Stability against breakup of charges (−3, +2, +2, −1) of masses (5, 3, 3, 1)

Four point charges move in continuous three-dimensional space, with H = Σ pᵢ²/2mᵢ + Σᵢ<ⱼ qᵢqⱼ/rᵢⱼ and ħ = 1. Particles 1 to 4 have charges −3, +2, +2, −1 and masses 5, 3, 3, 1. E is the bottom of the spectrum, at zero total momentum, with identical particles symmetric in space. Labels such as 12 name groups of particles. Is there a bound state, and by how much?

All bounds are rounded outwards (lower ones down, upper ones up). Percentages come from the printed numbers and, except the first trial function's, are rounded down.

By the HVZ theorem the continuum starts at the lowest breakup into two fragments. A trial energy proves binding only against lower bounds on those. A fragment with no attraction counts as 0, and a pair with attraction −g/r and ν = 1/mᵢ + 1/mⱼ has −g²/(2ν). Triples are bounded below by a verified local energy (Barta) or by their pairs. Upper bounds come from Gaussians or from their own breakups. Rounded outwards:
12, 13: g = 6, ν = 8/15, energy −33.75
24, 34: g = 2, ν = 4/3, energy −1.5
123: [−44.035, −43.751], at least 29% below its pair 12
124, 134: [−33.791, −33.750], not shown to be below its pair 12
234: [−1.503, −1.500], not shown to be below its pair 24

The breakups, up to symmetry, are:
fragments | their charges | energy
123 + 4 | +1, −1 | [−44.035, −43.751]
12 + 34 | −1, +1 | −35.25
124 + 3 | −2, +2 | [−33.791, −33.750]
234 + 1 | +3, −3 | [−1.503, −1.500]
14 + 23 | −4, +4 | 0
The lowest is 123 + 4. If the lowest breakup has oppositely charged fragments, their 1/r tail binds them. Here every breakup is of that type. So the system is bound whatever a trial function gives.

A first trial function is exp(−Σ aᵢⱼrᵢⱼ²), with a₁₂ = a₁₃ = 21, a₂₄ = a₃₄ = 0.11 and the rest zero. Its kinetic energy is (3/2)Σaν ≈ (3/2)(2 × 21 × 8/15 + 2 × 0.11 × 4/3) ≈ 34.0. Each ⟨1/r⟩ is √(8/(πΩ)), where Ω is the pair's resistance in a network of conductances aᵢⱼ: Ω₁₂ = Ω₁₃ = 0.04749, Ω₁₄ = 4.569, Ω₂₃ = 0.09474, Ω₂₄ = Ω₃₄ = 4.569. The potential energy is −12 × 7.323 + 3 × 0.7466 + 4 × 5.184 − 4 × 0.7466 ≈ −67.9. The total, about −33.9, is 23% short of −44.035.

Sums of such Gaussians, symmetrized and with every aᵢⱼ locally optimized as a random search adds terms, under a growing cap on their widths, give in ball arithmetic the upper bounds U. Margins are relative, and rounded down.
Gaussians | U | margin below −44.035 | below −43.751 (no proof) | seconds
1 | −38.5 | −12.6% | −12.1% | 0.01
3 | −43.3 | −1.67% | −1.04% | 0.05
8 | −44.0 | −0.0795% | 0.569% | 0.2
20 | −44.173 | 0.313% | 0.964% | 0.7
60 | −44.202 | 0.379% | 1.03% | 2.3
200 | −44.204 | 0.383% | 1.03% | 12

U first passes −44.035 with 20 Gaussians. The system is bound, by at least 0.169. A separate splitting of H into triples gives E ≥ −44.70, so the binding energy is at most 0.949.

In the last trial state (⟨1/r⟩ is rounded so as to raise the energy, and ⟨r⟩ is uncertified):
pairs | qᵢqⱼ | ⟨1/r⟩ | ⟨r⟩ | ⟨r⟩ of the pair alone
12, 13 | −6 | 8.9494 | 0.180 | 0.133
14 | +3 | 0.88255 | 1.66 | –
23 | +4 | 4.9743 | 0.265 | –
24, 34 | −2 | 0.89003 | 1.67 | 1.00